Casimir bounds for Ni₃CrCu as a cubane with a dangling site

Site 1 is Cr³⁺ (s = 3/2); sites 2, 3, 4 are Ni²⁺ (s = 1); site 5 is Cu²⁺ (s = 1/2). H = Σ J Sᵢ·Sⱼ over 7 bonds (model values, cm⁻¹):
J = 40 on 4–5
J = 12 on 1–2, 1–3, 1–4
J = 4 on 2–3, 2–4, 3–4
Bound E₀, the lowest of its 216 energies, by splitting H into solvable pieces.

Bounds are rounded outwards (lower ones down, upper ones up). Gaps, the slack and its shares come from the printed numbers.

If H is a sum of pieces, E₀ is at least the sum of their lowest eigenvalues. S(A) sums the spins on the sites A, so S(A)² = Σ s(s+1) + 2Σ Sᵢ·Sⱼ. Two such spins of sizes a and b, coupled to c (written a ⊗ b → c), have S(A)·S(B) = [c(c+1) − a(a+1) − b(b+1)]/2. Images are under (2 3).

Minimizing each bond, E₀ ≥ −3×12×1×(3/2 + 1) − 3×4×1×(1 + 1) − 40×(1/2)×(1 + 1) = −154. That would need S₄·S(1,2,3,5) = −2.5 − 2×2 − 1 = −7.5, below its minimum −5.

A star is a site with some of its neighbours. A linear program shares the couplings among stars:
  2 S₄·S(1,2,3,5) ≥ −2×1×(4 + 1) = −10
  10 S₁·S(2,3,4) ≥ −10×(3/2)×(3 + 1) = −60
  2 S₂·S(1,3,4) ≥ −2×1×(7/2 + 1) = −9; likewise S₃·S(1,2,4)
  38 S₄·S₅ ≥ −38×(1/2)×(1 + 1) = −38
Pairs in several pieces get their full J: 10 + 2 = 12 on 1–2, 1–4; 2×2 = 4 on 2–3, 2–4; 38 + 2 = 40 on 4–5 (and pairs equivalent by symmetry). So E₀ ≥ −10 − 60 − 2×9 − 38 = −126. No weights do better: ⟨Sᵢ·Sⱼ⟩ = −2.25 on 1–2, 1–3; −1.5 on 1–4; −1 on 2–3, 4–5; −1.25 on 2–4, 3–4 obeys all such inequalities at this energy. But it makes S(1,2,3,4)² = 9.75 + 2×(−2×2.25 − 1.5 − 1 − 2×1.25) = −9.25, below its minimum 0.75.

Adding triangles and tetrahedra:
  8 S₁·S(2,3,4) ≥ −8×(3/2)×(3 + 1) = −48
  2 S(1,2,3,4)² ≥ 2×(1/2)×(3/2) = 1.5
  40 S₄·S₅ ≥ −40×(1/2)×(1 + 1) = −40
Pairs in several pieces get their full J: 8 + 4 = 12 on 1–2, 1–4. Subtract the squares' s(s+1) terms, 2×3.75 + 6×2 = 19.5. So E₀ ≥ −48 + 1.5 − 40 − 19.5 = −106. Bicliques such as S(1,2)·S(3,4) gain nothing.

S(A)², S(B)² and S(A)·S(B) commute, so mixed pieces are solvable too, bonded or not:
  12 S₁·S(2,3,4) + 2 S(2,3,4)² is least at 3/2 ⊗ 3 → 3/2: 12×(−6) + 2×12 = −48
  40 S₄·S₅ ≥ −40×(1/2)×(1 + 1) = −40
Subtract the squares' s(s+1) terms, 6×2 = 12. So E₀ ≥ −48 − 40 − 12 = −100.

Any state's mean energy bounds E₀ from above. A collinear state with 2, 3, 4 down frustrates 2–3, 2–4, 3–4 and gives −20 − 3×18 + 3×4 = −62. In a coupled state Sᵢ acts as gᵢS(A) (projection theorem), with g = 1 at first. Joining A to B adds the energy K times the product S(A)·S(B), where K = Σ J gᵢgⱼ over the bonds between them:
  Align S(2,3) to 2: g = 1/2, inner bonds 4×1 = 4.
  S₄ with S₅, 1 ⊗ 1/2 → 1/2: product (0.75 − 2 − 0.75)/2 = −1, K = 40, energy −40; g scales by (2 − 1)/0.75 = 4/3 and −1/3.
  S(2,3) with S(4,5), 2 ⊗ 1/2 → 5/2: product (8.75 − 6 − 0.75)/2 = 1, K = 2×4×(1/2)×(4/3) = 16/3, energy 16/3; g scales by (6 + 1)/8.75 = 4/5 and 1/5.
  S₁ with S(2,3,4,5), 3/2 ⊗ 5/2 → 1: product (2 − 3.75 − 8.75)/2 = −5.25, K = 2×12×(2/5) + 12×(4/15) = 12.8, energy −67.2.
So E₀ ≤ 4 − 40 + 16/3 − 67.2 = −1468/15, with S = 1.

method | certified E₀ | relative gap to −98.386
7 bonds | ≥ −154.000 | 57%
+ 23 stars | ≥ −126.000 | 28%
+ 5 triangles and tetrahedra | ≥ −106.000 | 7.7%
+ 3 bicliques | ≥ −106.000 | 7.7%
2 pieces as above | ≥ −100.000 | 1.6%
SDP, ⟨O†O⟩ ≥ 0 for O linear in the spins (7 moments, <0.1 s) | ≥ −123.580 | 26%
SDP, O quadratic (34 moments, <0.1 s) | ≥ −98.457 | 0.072%
collinear | ≤ −62.000 | 37%
coupled | ≤ −97.866 | 0.53%
diagonalization (blocks ≤ 13, <0.1 s) | −98.387 to −98.386 | 0

Uncertified ⟨Sᵢ·Sⱼ⟩, averaged over images, in the ground state (coupled state in brackets): −2.03 (−2.10) on 1–2, −1.63 (−1.40) on 1–4, 1.00 (1.00) on 2–3, 0.71 (0.67) on 2–4, −0.99 (−1.00) on 4–5. The last split's slack, −98.386 + 100 = 1.614, divides among its pieces by how far their means in that state (from unrounded correlations) exceed their minima:
piece | mean | minimum | share with images
12 S₁·S(2,3,4) + 2 S(2,3,4)² | −46.604 | −48 | 86%
40 S₄·S₅ | −39.78 | −40 | 14%

Diagonalization finds S = 1 for the ground state. It puts other total spins, led by 0, above −91.833, so at least 6.553 cm⁻¹ higher.